When does the hard sphere with a van der Waals tail first bind in the d wave? Pointwise and averaged bounds

Take H = −∇² − g v(r) (ħ = 1, mass ½) in the continuum in three dimensions, with v(r) = 1/r⁶ outside a hard core at r = 1, where the wavefunction vanishes. Bound states with ℓ = 2 appear at g = g₁, g₂, …. Write the radial function at zero energy as f/r³, and bound g₁ by iterating from f₀ = 1. Compare the start 1 − 1/r, and the case of ℓ = 3.

Bounds are rounded outwards (lower ones down, upper ones up), and Temple's parameter ρ is rounded down. Errors and gaps come from the printed numbers.

Let h = Gf be the bounded solution of −h″ + 4h′/r = v f with h(1) = 0. G has a positive kernel and eigenvalues 1/gⱼ, so g₁ lies between the extremes of f/Gf for any positive f (Collatz–Wielandt). Put fₙ₊₁ = Gfₙ.

v f₀ = 1/r⁶
f₁ = 1/36 − 1/(36r⁴)
f₀/f₁ has its minimum 1/(1/36) = 36 at r = ∞, and diverges at r = 1. Indeed f₀ − 36f₁ = z⁴ ≥ 0, with z = 1/r.
v f₁ = 1/(36r⁶) − 1/(36r¹⁰)
f₂ = 17/33696 − 1/(1296r⁴) + 1/(3744r⁸)
f₁/f₂ has its minimum (1/36)/(17/33696) = 936/17 ≈ 55.059 at r = ∞, and has its maximum, from the slopes, (1/9)/(1/1053) = 117 at r = 1. Indeed f₁ − (936/17)f₂ = z⁴(1 − z⁴)/68 ≥ 0, with z = 1/r.
v f₂ = 17/(33696r⁶) − 1/(1296r¹⁰) + 1/(3744r¹⁴)
f₃ = 163/20621952 − 17/(1213056r⁴) + 1/(134784r⁸) − 1/(763776r¹²)
f₂/f₃ has its minimum (17/33696)/(163/20621952) = 10404/163 ≈ 63.828 at r = ∞, and has its maximum, from the slopes, (1/1053)/(2/161109) = 153/2 = 76.5 at r = 1. Then f₄ is found in the same way, but not written out.

G is symmetric, so aᵢ₊ⱼ = ∫₁^∞ v fᵢ fⱼ dr/r⁴ depends only on i + j, and each aₖ/aₖ₊₁ is a Rayleigh quotient above g₁.
a₀ = 1/9 ≈ 0.1111111
a₁ = 1/324 − 1/468 = 1/1053 ≈ 0.0009496676, a₀/a₁ = 117
a₂ = 17/303264 − 1/16848 + 1/63648 = 2/161109 ≈ 0.00001241396, a₁/a₂ = 153/2 = 76.5
a₃ = 163/185597568 − 17/15769728 + 1/2291328 − 1/16039296 = 23/131948271 ≈ 1.743107×10⁻⁷, a₂/a₃ = 1638/23 ≈ 71.21739
a₄ = 31693/2432070531072 − 163/9651073536 + 1/126157824 − 1/577414656 + 1/6415718400 = 74/29688360975 ≈ 2.492559×10⁻⁹, a₃/a₄ = 5175/74 ≈ 69.93243

Temple's inequality needs a number ρ ≤ g₂. Here Tr G = ∫₁^∞ r v (1 − 1/r⁵) dr/5 = 1/36 ≈ 0.027778, so g₁ ≤ a₁/a₂ ≤ 76.5 gives g₂ ≥ 1/(1/36 − 1/76.5) ≥ 68, which is no use, being below g₁. Likewise Tr G² = 1/4212 ≈ 0.00023742 gives g₂ ≥ 122. With ρ = 122, g₁ ≥ (ρaₖ₊₁ − aₖ)/(ρaₖ₊₂ − aₖ₊₁) if the numerator is positive, and k = 0 gives about 0.00474834/0.000564835. The row for fₙ gives the extremes of fₙ₋₁/fₙ, and then Temple's lower and Rayleigh's upper bound from the unrounded moments up to a₂ₙ, each pair with its relative gap.

iterate | least ratio | greatest | gap/g₁ | Temple | Rayleigh | gap/g₁
f₁ | 36.0 | none | open | 8.4 | 76.5 | 98%
f₂ | 55.0 | 117.0 | 89% | 68.2 | 69.94 | 2.5%
f₃ | 63.8 | 76.5 | 18% | 69.306 | 69.454 | 0.21%
f₄ | 67.3 | 71.3 | 5.8% | 69.3937 | 69.4083 | 0.021%

A validated node count gives 69.40310 < g₁ < 69.40311, and g₂ ≈ 217.4. Measured from the middle of that interval, the last step divided the least ratio's error by 2.7 and Rayleigh's by 9.8. Knowing g₂ ≥ 217 would raise Temple's bound at f₂ to 69.321, and cut its error from 1.7% to 0.12%.

Starting instead from f₀ = 1 − 1/r:
v f₀ = 1/r⁶ − 1/r⁷
f₁ = 7/900 − 1/(36r⁴) + 1/(50r⁵)
f₀/f₁ has an interior minimum just above 66.9 at r ≈ 1.4, and has its maximum 1/(7/900) = 900/7 ≈ 128.57 at r = ∞.
v f₁ = 7/(900r⁶) − 1/(36r¹⁰) + 1/(50r¹¹)
f₂ = 127/1179360 − 7/(32400r⁴) + 1/(3744r⁸) − 1/(6300r⁹)
f₁/f₂ has an interior minimum just above 68.95 at r ≈ 1.4, and has its maximum (7/900)/(127/1179360) = 45864/635 ≈ 72.227 at r = ∞.
a₀ = 1/9 − 1/5 + 1/11 = 1/495 ≈ 0.002020202
a₁ = 7/8100 − 7/9000 − 1/468 + 43/12600 − 1/750 = 107/3685500 ≈ 0.00002903270, a₀/a₁ = 81900/1177 ≈ 69.58369
a₂ = 32/76526775 ≈ 4.181543×10⁻⁷, a₁/a₂ = 311049/4480 ≈ 69.43058
So a₁/a₂ gives g₁ ≤ 69.431, an error of 0.040% instead of 10%, and f₁/f₂ lies between 68.95 and 72.3, a gap of 4.8% instead of 89%.

For ℓ = 3, the radial function is f/r⁴, −h″ + 6h′/r = v f with h(1) = 0, and aᵢ₊ⱼ = ∫₁^∞ v fᵢ fⱼ dr/r⁶. From f₀ = 1:
v f₀ = 1/r⁶
f₁ = 1/44 − 1/(44r⁴)
f₀/f₁ has its minimum 1/(1/44) = 44 at r = ∞, and diverges at r = 1. Indeed f₀ − 44f₁ = z⁴ ≥ 0, with z = 1/r.
v f₁ = 1/(44r⁶) − 1/(44r¹⁰)
f₂ = 19/58080 − 1/(1936r⁴) + 1/(5280r⁸)
f₁/f₂ has its minimum (1/44)/(19/58080) = 1320/19 ≈ 69.474 at r = ∞, and has its maximum, from the slopes, (1/11)/(1/1815) = 165 at r = 1. Indeed f₁ − (1320/19)f₂ = z⁴(1 − z⁴)/76 ≥ 0, with z = 1/r.
a₀ = 1/11 ≈ 0.09090909
a₁ = 1/484 − 1/660 = 1/1815 ≈ 0.0005509642, a₀/a₁ = 165
a₂ = 19/638880 − 1/29040 + 1/100320 = 2/379335 ≈ 5.272385×10⁻⁶, a₁/a₂ = 209/2 = 104.5
a₃ = 577/1602311040 − 19/38332800 + 1/4414080 − 1/27688320 = 79/1439576325 ≈ 5.487726×10⁻⁸, a₂/a₃ = 7590/79 ≈ 96.07595
a₄ = 10/17102166741 ≈ 5.847212×10⁻¹⁰, a₃/a₄ = 23463/250 = 93.852
Tr G² = 1/7260 ≈ 0.00013774 and g₁ ≤ a₁/a₂ ≤ 104.5 allow ρ = 147. Temple's quotient at f₂ is about (2.79457×10⁻⁶)/(3.10768×10⁻⁸), so the moments give 89.9 ≤ g₁ ≤ 93.9, while f₁/f₂ lies between 69.4 and 165.0. These gaps are 4.3% and 103% of the node count's g₁ ≈ 92.80.